The fourth S level of four bosons on a centre of charge 6, by projecting the repulsion

Four identical spinless bosons of unit mass and charge −1 move around a fixed charge Z = 6. In the continuum and in atomic units, H = Σᵢ(pᵢ²/2 − 6/rᵢ) + Σᵢ<ⱼ 1/rᵢⱼ. The sector S has L = 0 and even parity, with multiplets at E₁ ≤ E₂ ≤ …. Enclose E₄.

Bounds and ranges are rounded outwards (lower ends down, upper ends up), with the blocks' levels rounded down. The shares kept and each step's gap come from the printed numbers.

Without repulsion the orbitals lie at −18/n², and S begins with 1s⁴ at −72; 1s³2s at −58.5; 1s³3s at −56; 1s³4s at −55.125; 1s³5s at −54.72. So E₄ ≥ −55.125. As Z → ∞ the fourth level becomes 1s³4s. The hydrogenic Slater integrals of 1s³4s, in units of Z, are F⁰ = 5/8 for 1s²; F⁰ = 22513/390625, G⁰ = 22848/9765625 for 1s4s.

For a projector P on pair functions, Cauchy–Schwarz gives 1/r₁₂ ≥ P(P r₁₂ P)⁻¹P (Bazley). With a single function this replaces ⟨1/r₁₂⟩ by 1/⟨r₁₂⟩. At Z = 6 the six pairs of 1s³4s S are:
pair | number | ⟨1/r₁₂⟩ | ⟨r₁₂⟩ | share kept
1s² S | 3 | F⁰ = 3.750 | 0.3646 | 73%
1s4s S | 3 | F⁰ + G⁰ = 0.3598 | 4.009 | 69%
Summed over pairs, that keeps 8.98 of a repulsion of 12.3.

Let P cover all pairs from 1s–4s, so that a boson outside this set feels no repulsion. Lower all omitted orbitals of each l to the first of them, written for instance ≥5s (Fox). This comparison Hamiltonian splits into blocks. The inner block, with all four in the set, has 35 states, starting at −55.108, −46.967, −46.091 and −45.436. The others have infinitely degenerate levels. Here are the lowest few, one for each symmetry of the core, which is named by its largest component:
1s³ S + ≥5s: −45.497 − 18/25 ≥ −46.217
1s² S + ≥2p, ≥2p: −33.152 − 18/4 − 18/4 ≥ −42.152
The first undercuts −45.436, so E₄ ≥ −46.217.

Next we add hydrogenic shells or compact orbitals r^(l+j) exp(−12r), j = 0, 1, …, whose one-boson levels are also replaced by lower bounds. Compact (1,1) means one s and one p in all. At each step E₄ lies above the lesser of the two block columns, and below full CI in the same orbitals, all verified in interval arithmetic. Gaps are relative to 11.275, the best CI energy's rise above −55.125, and times leave out the integrals and the other moves.
step | added | states | inner block's fourth level | lowest other block | CI | gap | seconds | other moves tried, and their gaps
1 | 1s–4s | 35 | −45.436 | S + ≥5s at −46.217 | −41.109 | 45% | 0.1 | –
2 | 5s–6s | 126 | −45.801 | S + ≥7s at −45.849 | −43.506 | 21% | 0.05 | compact (1,1): 31%
3 | compact (1,1) | 239 | −44.610 | S + ≥7s at −44.660 | −43.659 | 8.9% | 0.2 | 7s: 20%
4 | compact (2,2,1) | 519 | −44.198 | S + ≥7s at −44.252 | −43.799 | 4.0% | 0.2 | 7s: 8.4%
5 | compact (3,3,2,1) | 1285 | −44.065 | S + ≥7s at −44.124 | −43.838 | 2.5% | 0.7 | 7s: 3.5%
6 | compact (5,4,3,2) | 3600 | −44.011 | S + ≥7s at −44.074 | −43.847 | 2.0% | 1.0 | 7s: 2.0%
7 | 7s | 4265 | −44.011 | S + ≥8s at −43.988 | −43.847 | 1.5% | 1.0 | compact (7,6,5,4,3): 1.6%
8 | compact (7,6,5,4,3) | 22303 | −43.960 | S + ≥8s at −43.939 | −43.850 | 0.98% | 6.0 | 8s: 1.5%; 2p: 1.4%
9 | 2p | 25356 | −43.960 | S + ≥8s at −43.939 | −43.850 | 0.98% | 5.9 | 8s: 0.98%
Step 2 moves the limiting block's ≥5s to ≥7s, worth 18(1/25 − 1/49) = 0.353, and the bound, now set by S + ≥7s, gains 0.368. Step 7 moves the limiting block's ≥7s to ≥8s, worth 18(1/49 − 1/64) = 0.0861, and the bound, now set by the inner block, gains 0.063. Thus −43.960 ≤ E₄ ≤ −43.850, from step 9.

These diagnostics are uncertified, and use unrounded values. The last CI state's repulsion of 10.2 comes mainly from the pair symmetries below. The fourth column is the share that the projection misses in each step's own CI state, or a dash if that has no such pairs. The last is how far the fourth inner level, whichever state that then is, falls if this symmetry's repulsion is dropped.
symmetry | pairs | repulsion | missed at steps 1–9 | fall
S | 5.99 | 10.2 | 28%, 20%, 5.4%, 2.7%, 1.9%, 1.5%, 1.5%, 1.0%, 1.0% | 11.2
P° | 0.01 | 0.0103 | –, –, 19%, 7.0%, 3.8%, 2.9%, 2.9%, 1.8%, 1.8% | 0.0113
In all 0.11 is missed, 99.8% of it in S pairs, against a last gap of 0.110. Traces aside, the CI state (in brackets, the inner block's) has 3.997 (3.997) s and 0.003 (0.003) p bosons, and in unscreened orbitals it includes 74% (75%) 1s³5s, 14% (13%) 1s³6s, 4.8% (5.1%) 1s³3s and 2.2% (2.3%) 1s³2s.

The S continuum starts at the lowest S level of three bosons, which a separate calculation puts in [−43.56, −43.55]. So E₄ is bound by 0.29 to 0.41. Step 9's other eigenvalues put E₁ in [−51.957, −51.769], E₂ in [−44.960, −44.843] and E₃ in [−44.209, −44.096]. With the inner block's next level in place of its fourth, the best step gives only E₅ ≥ −43.939, which proves no gap above E₄.

Beyond first order, Δ = E₄ + (49/32)Z² − 2.05492Z lies in [−1.165, −1.054]. Projection and CI at other charges give:
Z = 4 (1s–12s, 2p + 25 compact): E₄ in [−17.404, −17.335], Δ in [−1.124, −1.054]
Z = 10 (1s–6s + 25 compact): E₄ in [−133.857, −133.622], Δ in [−1.282, −1.046]